Exactly solvable pieces for the spin-1 Heisenberg model on an eight-coordinated tetragonal net, J = (1/2, 1)

Spins 1 sit on an infinite eight-coordinated tetragonal net. Its 3D cell has two sites (A1, A2), and A2(1,−1,−1) is A2 shifted by (1,−1,−1) cells. Each cell's eight bonds form two symmetry classes:
class 1, J₁ = 1/2: A1–A2, A1–A2(1,−1,−1), A1–A2(1,0,2), A1–A2(0,−1,2) (making separate nets)
class 2, J₂ = 1: A1–A1(1,0,0), A1–A1(1,0,−1), A2–A2(0,1,0), A2–A2(0,1,1) (making sheets)
H = Σ J Sᵢ·Sⱼ counts each bond once, with ħ = 1. Bound the ground-state energy per site, e.

Decimal bounds are rounded outwards (lower ones down, upper ones up). Gaps and percentages come from the printed numbers.

Let cₖ be the mean of ⟨S·S⟩ over class k. The classes have 2 and 2 bonds per site, so e = c₁ + 2c₂. An operator inequality on a small piece, averaged over its symmetry copies, constrains c₁ and c₂ in any state. Minimizing e under such constraints gives a lower bound. A piece's sites are numbered as listed, and a sum of spins shares its letter with its quantum number.

Single bonds allow −2 ≤ c₁, c₂ ≤ 1, so e ≥ −6, with the optimum c = (−2, −2).

Stars.
(a) On the four-arm star {A1, A1(1,0,0), A1(−1,0,0), A1(1,0,−1), A1(−1,0,1)}, K = S₂+S₃+S₄+S₅ and T = S₁+K give S₁·K = (1/2)T(T+1) − (1/2)K(K+1) − 1, with minimum −5 at (K, T) = (4, 3) (next −4 at (3, 2), then −3 at (2, 1)). Its four bonds of class 2 give 4c₂ ≥ −5, which the last optimum's −8 violates.
(b) On the eight-arm star {A1, A2, A1(1,0,0), A1(−1,0,0), A1(1,0,−1), A1(−1,0,1), A2(1,−1,−1), A2(1,0,2), A2(0,−1,2)}, K = S₂+…+S₉ and T = S₁+K give S₁·K = (1/2)T(T+1) − (1/2)K(K+1) − 1, with minimum −9 at (K, T) = (8, 7) (next −8 at (7, 6), then −7 at (6, 5)). Its bonds 1–2, 1–7, 1–8, 1–9 (class 1) and 1–3, 1–4, 1–5, 1–6 (class 2) give 4c₁ + 4c₂ ≥ −9, which the last optimum's −16 violates.
By (a) and (b), e = (1/4)(4c₂) + (1/4)(4c₁ + 4c₂) ≥ −5/4 − 9/4 = −7/2, now at c = (−1, −5/4).

Complete multipartite pieces.
(c) On the square {A1, A1(0,0,1), A1(1,0,0), A1(−1,0,1)} (opposite corners first), K = S₁+S₂, L = S₃+S₄ and T = K+L give K·L = (1/2)T(T+1) − (1/2)L(L+1) − (1/2)K(K+1), with minimum −6 at (K, L, T) = (2, 2, 0) (next −5 at (2, 2, 1)). Its four bonds of class 2 give 4c₂ ≥ −6, which the last optimum's −5 satisfies.
They gain nothing, as c = (−1, −5/4) still satisfies both inequalities kept for these pieces. The other is 2c₁ + 2c₂ ≥ −6, from equal weights on the square {A1, A2(1,0,0), A1(1,0,0), A2(1,−1,−1)} (opposite corners first).

Trial states give upper bounds.
Point the spins in a plane, with A1 at 0°, A2 at 165°, and turn them by 150°, 210° and 300° per cell along the three axes. Then c₁ = cos 165° and c₂ = cos 150°, so e ≤ −2.6979.
Put the whole cell up, reversing with each step along the first or second axis. Then 2 of 4 and 4 of 4 bonds are antiparallel, so c = (0, −1) and e ≤ −2.
On each antiparallel bond, with i up and j down, now apply exp(−2iθ SˣᵢSʸⱼ), and write s = sin θ, u = cos θ. These gates commute, and a partner of spin S shortens a site's mean spin by u^(2S). Summing 2S over a site's partners gives m = 12. With g = uᵐ⁻¹, a gated bond's ⟨S·S⟩ is multiplied by gᵢgⱼ + s(gᵢ + gⱼ), and any other's by u^(2S) for each partner that its ends don't share:
  c₁ = −(1/2)u²² + (1/2)u²⁴ − su¹¹
  c₂ = −u²² − 2su¹¹
At s = 0.11, c ≈ (−0.1082, −1.0804) and e ≤ −2.2690.

Each row keeps the pieces above it, except in the last column. Gaps run from the exact fractions above to the −2.6979 of the coplanar state, relative to its magnitude.
pieces added | inequalities kept for these pieces (the strongest for each left side) | e ≥ | gap | e ≥ from these and single bonds
single bonds | 4 | −6.0000 | 122% | −6.0000
stars | 7 | −3.5000 | 30% | −3.5000
complete multipartite pieces | 2 | −3.5000 | 30% | −4.5000
The last column also rests on:
  for complete multipartite pieces, e = (1/4)(4c₂) + (1/2)(2c₁ + 2c₂) ≥ −3/2 − 3 = −9/2
Of the inequalities kept in all rows together, five aren't printed above, as no bound in the table needs them.

So −3.5000 ≤ e ≤ −2.6979. The coplanar state, with c ≈ (−0.9659, −0.8660), leaves slack 1.5360 in (a) and 1.6724 in (b). Multiplied by 1/4 and 1/4, that is 48% and 52% of the gap of 0.8021. With e ≤ −2.6979, single bonds and the lettered inequalities force −1.803 ≤ c₁ ≤ −0.197; −1.250 ≤ c₂ ≤ −0.447.

Varying J₁ alone also uses:
  4c₁ ≥ −5, from equal weights on the four-arm star {A1, A2, A2(1,−1,−1), A2(1,0,2), A2(0,−1,2)}
The bound is then a broken line:
J₁ | optimal c | e ≥
0 to 1 | (−1, −5/4) | −5/2 − 2J₁
1 to 2 | (−5/4, −1) | −2 − (5/2)J₁